Is there a complete gap above band 2 of a tetragonal lattice with space group P4₂/mnm?

An atom in the infinite continuum has H = −∇² + V with

V = −(cos x cos z + cos y cos z) − 2.5 sin x sin y cos z.

The coordinates are the phases bᵢ·r of the cell's reciprocal basis, so ∇² = ∂x² + ∂y² + 0.25∂z², with energies in units of ħ²b₁²/2m. Reciprocal vectors G = (h, j, l) have integer entries, and |G|² = h² + j² + 0.25l². Bound Δ = min E₃(k) − max E₂(k), over the whole Brillouin zone of the primitive cell.

Bounds are rounded outwards (lower ones down, upper ones up), and squared distances are rounded up. Percentages and bounds on Δ come from the printed numbers, unless marked “before rounding” or “by slope”.

Term by term V ≥ −(1×2 + 2.5×1) = −4.5, and subdividing the cell proves V ≥ v = −2.91. Treated as separate oscillators (uncertified), the wells give no gap above band 2, to the digits shown.

well at (in units of π) | per primitive cell | V | curvatures κ | quanta √(2κ) | lowest level
(0.37, 0.37, 0) | 4 | −2.90 | 0.725, 2.10, 2.90 | 1.20, 2.05, 2.41 | −0.07

Symmetry and time reversal leave 1/16 of the zone, a polyhedron with corners Γ = (0, 0, 0), Z = (0, 0, 1/2), X = (1/2, 0, 0), R = (1/2, 0, 1/2), M = (1/2, 1/2, 0) and A = (1/2, 1/2, 1/2), where |k|² ≤ 9/16. Plane waves up to a cutoff give upper bounds. On the rest H(k) ≥ d(G) = (|G| − |k|max)² − 2.91. If every d exceeds −0.1, subtracting Σ V|G⟩⟨G|V/(d + 0.1) over them (Schur) gives a lower matrix, whose levels below −0.1 are lower bounds at every k. Where a coarse search puts the edges, the two matrices give:

G² up to | waves | least d | E₂ at A | E₃ at M
2.25 | 39 | (√3 − 0.750)² − 2.91 ≈ −1.9 | ≤ −0.410, no lower bound | ≤ −0.062, no lower bound
4 | 61 | (√4.25 − 0.750)² − 2.91 ≈ −1.2 | ≤ −0.472, no lower bound | ≤ −0.141, no lower bound
6.25 | 151 | (√7.25 − 0.750)² − 2.91 ≈ 0.9 | [−0.708, −0.606] | [−0.409, −0.330]
10.25 | 297 | (√11 − 0.750)² − 2.91 ≈ 3.7 | [−0.6512, −0.6462] | [−0.3513, −0.3439]
14 | 467 | (√14.25 − 0.750)² − 2.91 ≈ 6.2 | [−0.64917, −0.64864] | [−0.34761, −0.34721]

With 467 waves, the symmetry points and corners show that Δ ≤ −0.347 + 0.65 = 0.303:

k | levels for V = 0 | lower bands, roughly | E₂ | E₃
Γ | 0, 1/4 (×2) | −0.75 | [−0.705, −0.704] | [−0.220, −0.219]
Z | 1/16 (×2), 9/16 (×2) | −0.73 | [−0.729, −0.728] | [−0.220, −0.219]
X | 1/4 (×2), 1/2 (×4) | −0.69 | [−0.687, −0.686] | [−0.305, −0.303]
R | 5/16 (×4) | −0.69 | [−0.687, −0.686] | [−0.308, −0.307]
M | 1/2 (×4) | −0.65 | [−0.650, −0.648] | [−0.348, −0.347]
A | 9/16 (×8) | −0.65 | [−0.650, −0.648] | [−0.348, −0.347]

In between, use that H(k) − |k|² is affine in k. Cut the domain into eight cells and freeze the two lowest states of each centre. Their top Ritz value is at least E₂ and convex in k, so the corners prove E₂ ≤ −0.528:

corners (worst 6 cells) | top Ritz value there
(1/4, 1/4, 1/4), X, R, A | −0.631, −0.625, −0.643, −0.528
(1/4, 1/4, 0), X, M, (1/4, 1/4, 1/4) | −0.656, −0.607, −0.551, −0.649
(1/4, 1/4, 1/4), (1/4, 1/4, 1/2), R, A | −0.656, −0.669, −0.613, −0.552
Γ, Z, R, (1/4, 1/4, 1/4) | −0.644, −0.686, −0.569, −0.647
(1/4, 1/4, 1/4), X, M, A | −0.629, −0.580, −0.589, −0.571
Γ, X, (1/4, 1/4, 0), (1/4, 1/4, 1/4) | −0.636, −0.593, −0.661, −0.656

For E₃, cut the domain afresh, and in each cell add to the lower matrix a large multiple of the projector on the centre's two lowest states. That has rank two, so the least eigenvalue μ is still at most E₃. For any point c, μ − |k − c|² is concave in k, so its least value at the corners bounds the whole cell. With rounded entries this gives E₃ ≥ −0.454:

corners (worst 6 cells) | μ there | c | squared distance to c | least difference
(1/4, 1/4, 1/4), (1/4, 1/4, 1/2), R, A | −0.303, −0.304, −0.357, −0.414 | (0.5, 0.31, 0.5) | 0.082, 0.067, 0.097, 0.037 | −0.454
(1/4, 1/4, 1/4), X, R, A | −0.322, −0.325, −0.328, −0.409 | (0.5, 0.32, 0.32) | 0.069, 0.128, 0.111, 0.041 | −0.453
(1/4, 1/4, 0), X, M, (1/4, 1/4, 1/4) | −0.301, −0.354, −0.414, −0.303 | (0.5, 0.31, 0) | 0.067, 0.097, 0.037, 0.082 | −0.451
(1/4, 1/4, 1/4), X, M, A | −0.328, −0.348, −0.382, −0.382 | (0.5, 0.28, 0.25) | 0.064, 0.095, 0.065, 0.065 | −0.447
Γ, Z, R, (1/4, 1/4, 1/4) | −0.239, −0.238, −0.377, −0.312 | (0.36, 0, 0.36) | 0.162, 0.135, 0.025, 0.078 | −0.402
Γ, X, R, (1/4, 1/4, 1/4) | −0.268, −0.340, −0.347, −0.310 | (0.32, 0, 0.28) | 0.122, 0.052, 0.045, 0.068 | −0.392

Conversely, E₂ ≥ −0.64917 at A and E₃ ≤ −0.34721 at M, so Δ ≤ 0.30196. The slack is the distance to that, as a share of its size. Now bisect the worst cell repeatedly, each half keeping its parent's bound if that is better. Here the corner values and distances aren't rounded. For comparison, the last column uses only that √(E + 2.91) has slope at most 1 in k, with at least as many cells.

cells | max E₂ ≤ | min E₃ ≥ | Δ ≥ | slack | time | Δ ≥, by slope
3 + 3 | −0.429 | −0.532 | −0.103 | 134% | 0.4 s | −2.476
8 + 8 | −0.528 | −0.451 | 0.077 | 74% | 1.7 s | −1.734
40 + 40 | −0.624 | −0.368 | 0.256 | 15% | 7.9 s | −0.884
200 + 200 | −0.6470 | −0.3483 | 0.2987 | 1.1% | 49 s | −0.324
800 + 200 | −0.6485 | −0.3483 | 0.3002 | 0.58% | 72 s | −0.076

So 0.3002 ≤ Δ ≤ 0.30196, and the gap is complete. Before rounding, the cutoff's uncertainty in the two levels behind the upper bound makes up 58% of this interval. The cells that could still hold the edges are too spread out to locate them.

The same proof at other depths gives:

V scaled by | max E₂ | min E₃ | Δ
0.25 | [0.358, 0.360] | [0.231, 0.233] | [−0.129, −0.125]
0.5 | [0.071, 0.073] | [0.176, 0.177] | [0.103, 0.106]
0.75 | [−0.270, −0.268] | [−0.013, −0.012] | [0.255, 0.258]
1 | [−0.64917, −0.6485] | [−0.3483, −0.34721] | [0.3002, 0.30196]

The gap opens between 0.25 and 0.5 times this depth.